Sturmian bounds for LiH₅⁷⁺ as a hexagon

Nuclei 1–6, of charges 1, 3, 1, 1, 1, 1, are fixed in order around a regular hexagon of side 0.6 about the origin of the xy plane, with 1 on the x axis. An electron in ℝ³, at distances r₁, …, r₆ from them, has H = −½Δ − 1/r₁ − 3/r₂ − 1/r₃ − 1/r₄ − 1/r₅ − 1/r₆ in atomic units. We enclose its ground energy E.

Bounds are rounded outwards (lower ones down, upper ones up), and the ratios Mv/v up for E's lower bound and down for its upper one. Gaps and percentages of −E come from the printed bounds.

The point group C₂v makes the sites within {1,3} and {4,6} equivalent. The table gives the distances Rᵢⱼ, the potential of the other charges Zⱼ, and ⟨H⟩ (rounded up) in each nucleus's own 1s orbital. Distances, overlaps and matrices are shown rounded, but used unrounded.
site | to 1 | to 2 | to 3 | to 4 | to 5 | to 6 | Σ Zⱼ/Rᵢⱼ | 1s energy
1 | 0 | 0.6 | 1.04 | 1.2 | 1.04 | 0.6 | 9.42 | −6.05
2 | 0.6 | 0 | 0.6 | 1.04 | 1.2 | 1.04 | 6.09 | −10.3
4 | 1.2 | 1.04 | 0.6 | 0 | 0.6 | 1.04 | 8.02 | −5.76
5 | 1.04 | 1.2 | 1.04 | 0.6 | 0 | 0.6 | 7.76 | −5.66
Site 2 gives E ≤ −10.3, and merging all 8 units of charge gives E ≥ −32.

In the inner product of −½Δ + k²/2, k/rᵢ = Σₙ Pᵢₙ/n, where Pᵢₙ projects on the n² Sturmians of shell n about site i (hydrogen orbitals, all with exponent k). So H ≥ −k²/2 exactly when K = Σ ZᵢPᵢₙ/n is at most k (Birman–Schwinger). Past shell N, replacing 1/n by 1/(N+1) raises K and gives a lower bound on E, while replacing it by 0 gives an upper bound. As Σₙ Pᵢₙ = 1, either leaves a finite matrix.

For N = 1, K ≤ 4 + ½Σ ZᵢPᵢ₁, and that sum's nonzero eigenvalues are those of Mᵢⱼ = S(Rᵢⱼ)Zⱼ, with the overlap S(R) = (1+kR)e^(−kR). For a positive v, the top one lies between the least and greatest (Mv)ᵢ/vᵢ (Collatz–Wielandt). At k = 5.6, S(0.6) = 0.151, S(1.04) = 0.020 and S(1.2) = 0.0093. Here are M, with its columns summed over equivalent sites, and a v:
M | 1,3 | 2 | 4,6 | 5 | v | Mv/v
1 | 1.020 | 0.454 | 0.161 | 0.020 | 1 | 2.110
2 | 0.303 | 3 | 0.040 | 0.009 | 2 | 3.177
4 | 0.161 | 0.061 | 1.020 | 0.151 | 1 | 1.454
5 | 0.040 | 0.028 | 0.303 | 1 | 1 | 1.400
So K ≤ 4 + 3.177/2 ≤ 5.6, and E ≥ −15.68.
For the upper bound, K ≥ Σ ZᵢPᵢ₁. At k = 3.45, S(0.6) = 0.387, S(1.04) = 0.127 and S(1.2) = 0.082. Here are M, with its columns summed over equivalent sites, and a v:
M | 1,3 | 2 | 4,6 | 5 | v | Mv/v
1 | 1.127 | 1.162 | 0.469 | 0.127 | 2 | 3.686
2 | 0.775 | 3 | 0.254 | 0.082 | 4 | 3.450
4 | 0.469 | 0.381 | 1.127 | 0.387 | 1 | 3.591
5 | 0.254 | 0.246 | 0.775 | 1 | 0 | –
So K reaches 3.450 ≥ 3.45, and E ≤ −5.95125.

More shells, with k tuned, give these bounds in interval arithmetic. Only functions invariant under C₂v are needed, as the ground state is positive.
N | functions | tail 8/(N+1) | lower | upper | gap/(−E) | time
1 | 4 | 4 | −15.4 | −6.1 | 87% | 20 ms
2 | 14 | 8/3 | −12.0 | −8.4 | 34% | 10 ms
3 | 34 | 2 | −11.2 | −9.9 | 12% | 20 ms
4 | 66 | 8/5 | −10.92 | −10.40 | 4.8% | 20 ms
6 | 180 | 8/7 | −10.80 | −10.62 | 1.7% | 40 ms
8 | 380 | 8/9 | −10.765 | −10.685 | 0.75% | 0.1 s
12 | 1134 | 8/13 | −10.746 | −10.717 | 0.27% | 1.2 s
14 | 1736 | 8/15 | −10.743 | −10.722 | 0.20% | 2.8 s
From N = 8 to 14 the gap falls like N^−2.4. The upper bound passes site 2's −10.3 by N = 4. An uncertified Ritz calculation in 303 Gaussians gives −10.734.

A cut only misprices the weight beyond it. Here, uncertified, are the N = 14 trial state's weights ⟨Pᵢₙ⟩ in percent, the Gaussians' ⟨1/rᵢ⟩ = −∂E/∂Zᵢ, and the same derivative of the N = 2 lower bound.
site | n=1 | 2 | 3 | 4 | 5 | n>5 | ⟨1/rᵢ⟩ | at N=2
1 | 19.0 | 42.3 | 26.7 | 5.2 | 2.5 | 4.3 | 1.71 | 1.92
2 | 77.4 | 18.8 | 3.1 | 0.4 | 0.1 | 0.2 | 2.95 | 4.05
4 | 4.3 | 18.5 | 33.7 | 23.3 | 7.2 | 13.0 | 1.12 | 1.49
5 | 2.5 | 12.3 | 28.2 | 28.1 | 11.5 | 17.4 | 0.983 | 1.44
So ⟨−½Δ⟩ ≈ −10.73 + 2×1.71 + 3×2.95 + 2×1.12 + 0.983 ≈ 4.8. Cutting only some sites from 8 shells to 2 drops the lower bound from −10.77 to −11.23 for {4,6} (4.3% of −E), −11.05 for {5} (2.6%), −10.91 for {1,3} (1.3%) and −10.78 for {2} (0.093%).

Taking one nucleus away, with the others fixed, releases its repulsion less the rise in E:
removed | N | new E | repulsion lost | net energy released
1 | 10 | [−9.145, −9.100] | [9.424, 9.425] | [7.781, 7.848]
2 | 12 | [−5.2387, −5.2364] | [18.273, 18.274] | [12.766, 12.791]
4 | 10 | [−9.672, −9.631] | [8.015, 8.016] | [6.903, 6.966]
5 | 12 | [−9.792, −9.768] | [7.757, 7.758] | [6.782, 6.828]
Losing nucleus 2 provably releases most among these.